Second-order bounds on the occupation of 13b in dimethyl disulfide

Dimethyl disulfide, C₂H₆S₂, has the SMILES CSSC, whose order numbers its heavy atoms. The conformer taken has these (x, y, z) in Å and their images under (x, y) → (−x, −y): C1 (0.27, 1.82, −0.10), S2 (−0.52, 0.85, 1.18), H on C1 (1.32, 2.00, 0.13), H on C1 (−0.26, 2.78, −0.13), H on C1 (0.18, 1.35, −1.08). Ĥ is the Coulomb Hamiltonian of 8 electrons (42 more are frozen) in 7 orbitals: 11b² 12a² 12b² 13a² of Hartree–Fock (RHF) in cc-pVDZ, and the span of their 3 most occupied MP2 natural virtuals. Its rounded integrals define a finite-basis problem, not the continuum one. Energies are in Eh, with totals counted from E(RHF) = −874.290 Eh. The Fock levels are 11b −0.493, 12a −0.440, 12b −0.355, 13a −0.345, 13b 0.343, 14b 0.432 and 14a 0.452. Percentages are uncertified weights of vectors in excitations i → a of the RHF determinant (only the largest are listed).

ψ is the lowest of 254 ¹A states (in C₂), and A is the occupation of 13b, the number of electrons in that orbital. Operators are projected on these states. Enclose ⟨A⟩ in ψ with a width quadratic in the error of the trial states φ: configuration interaction truncated by excitation rank. A sharp floor under the second level may be used. Bounds are rounded outwards. Widths are taken from the printed bounds; other table entries, intermediate steps and diagnostics use unrounded values.

As exceptions, shares of the width and ratios quoted in the text come from the printed numbers. The bound s on the sine of φ's angle to ψ is rounded up.

The one-electron matrix of A has the rounded eigenvalues 0 (×6), 1. Filling the unrounded ones from either end with 4 pairs gives A₋ = 0 ≤ A ≤ A₊ = 2. The second ¹A level (95% 12b → 13b), rounded down, is β = 0.386. A verified Cholesky factorization of Ĥ − β plus a rank-one term proves that only ψ lies below it (this step needs the whole matrix, and is not timed below). Let E and a be the means in φ, r = (Ĥ − E)φ, σ = ‖r‖ and f = (A − a)φ. By Temple and Eckart, the sine of φ's angle to ψ is at most s = σ/√(σ² + (β − E)²).

For x ⊥ φ, subtracting [Ĥ, |x⟩⟨φ| − |φ⟩⟨x|] from A leaves ⟨A⟩ unchanged since ψ is an eigenstate (the hypervirial theorem). In φ, the mean becomes a′ = a − 2⟨r, x⟩ and the spread ρ = ‖f − Kx‖, where K is Ĥ − E projected off φ. Splitting ψ along and across φ then puts ⟨A⟩ between a′ ∓ 2sρ + s²(A∓ − a′ ∓ 2σ‖x‖), and solving Kx ≈ f removes the term linear in s.

CISDT has E = −0.0207 and σ = 0.02017, so s = 0.02017/√(0.02017² + 0.4067²) ≈ 0.0496. It has a = 0.01594, ‖f‖ = 0.1623 and ⟨r, f⟩ = 0. On f, K has mean 1.0738 and root mean square 1.0976, so the best multiple is x = (1.0738/1.0976²) f = 0.891 f, with ρ = 0.1623×√(1 − (1.0738/1.0976)²) ≈ 0.0336. With x minimizing ρ among m vectors f, Kf, …:
m | ms | ρ | ‖x‖ | a′ | 2sρ | lower | upper
0 | – | 0.162 | 0 | 0.01594 | 0.0161 | A₋ | 0.037
1 | 1 | 0.0336 | 0.145 | 0.01594 | 0.00333 | 0.012 | 0.025
2 | 4 | 0.0160 | 0.155 | 0.01628 | 0.00159 | 0.0146 | 0.0228
4 | 7 | 0.00380 | 0.162 | 0.01618 | 0.000376 | 0.0157 | 0.0215
8 | 10 | 0.000206 | 0.163 | 0.01619 | 2.04×10⁻⁵ | 0.0161 | 0.0211
16 | 14 | 3.93×10⁻⁷ | 0.163 | 0.01619 | 3.89×10⁻⁸ | 0.0161 | 0.0211

At m = 8 the bounds are 0.01619 − 2.04×10⁻⁵ − 0.00245×(0.016 + 0.0066) and 0.01619 + 2.04×10⁻⁵ + 0.00245×(1.984 + 0.0066). The two terms in ρ are then 0.82% of the width. The last x is 28% 12a² → 13b², 27% 13a² → 13b² and 16% 12a 13a → 13b², and its largest contributions to a′ − a are 3.9×10⁻⁵ (12a² 13a² → 13b² 14b²), 2.2×10⁻⁵ (11b 12a² 13a → 13b² 14b 14a) and 2.0×10⁻⁵ (12b² 13a² → 13b² 14a²).

Diagonalization gives 0.016307, from which these errors are counted. Each row uses the first m within 15% of its best width, and the last column divides its width by 0.0163, the distance from RHF's 0 to the uncertified true 0.0163 (A₋ or A₊ marks a bound no better than that):
φ | dimension | σ | s | error of a | of the last a′ | width at m = 0 | m used | lower | upper | relative width
RHF | 1 | 0.159 | 0.381 | −0.016 | −0.016 | 0.29 | 0 | A₋ | 0.29 | 18
CISD | 49 | 0.0272 | 0.0669 | −0.00069 | −0.00024 | 0.046 | 4 | 0.015 | 0.026 | 0.67
CISDT | 131 | 0.0202 | 0.0496 | −0.00036 | −0.00012 | 0.037 | 8 | 0.0161 | 0.0211 | 0.31
CISDTQ | 218 | 0.00198 | 0.00487 | −3.5×10⁻⁶ | −7.0×10⁻⁷ | 0.0033 | 8 | 0.016303 | 0.016355 | 0.0032

For RHF the commutator gains less than 15%. From CISD to CISDTQ, s falls 14-fold, the plain width 14-fold and the corrected one 210-fold. The largest changes of occupation from RHF are 12a −0.011, 13a −0.013, 13b +0.016, 14b +0.011 and 14a +0.009 (uncertified).

Changing S2–S3 from 1.99 Å (moving its two sides rigidly), with new orbitals, CISDTQ gives:
S2–S3 | RHF | range | s | m | ρ | a′ | lower | upper
1.70 Å | 0 | [0, 2] | 0.0041 | 8 | 0.00019 | 0.011388 | 0.011386 | 0.011423
2.30 Å | 0 | [0, 2] | 0.0096 | 8 | 0.00064 | 0.04030 | 0.04028 | 0.04049
2.70 Å | 0 | [0, 2] | 0.026 | 16 | 0.00011 | 0.1402 | 0.1401 | 0.1415
3.20 Å | 0 | [0, 2] | 0.095 | 16 | 0.0013 | 0.385 | 0.380 | 0.400

So ⟨A⟩ rises at each step from 1.70 Å to 3.20 Å.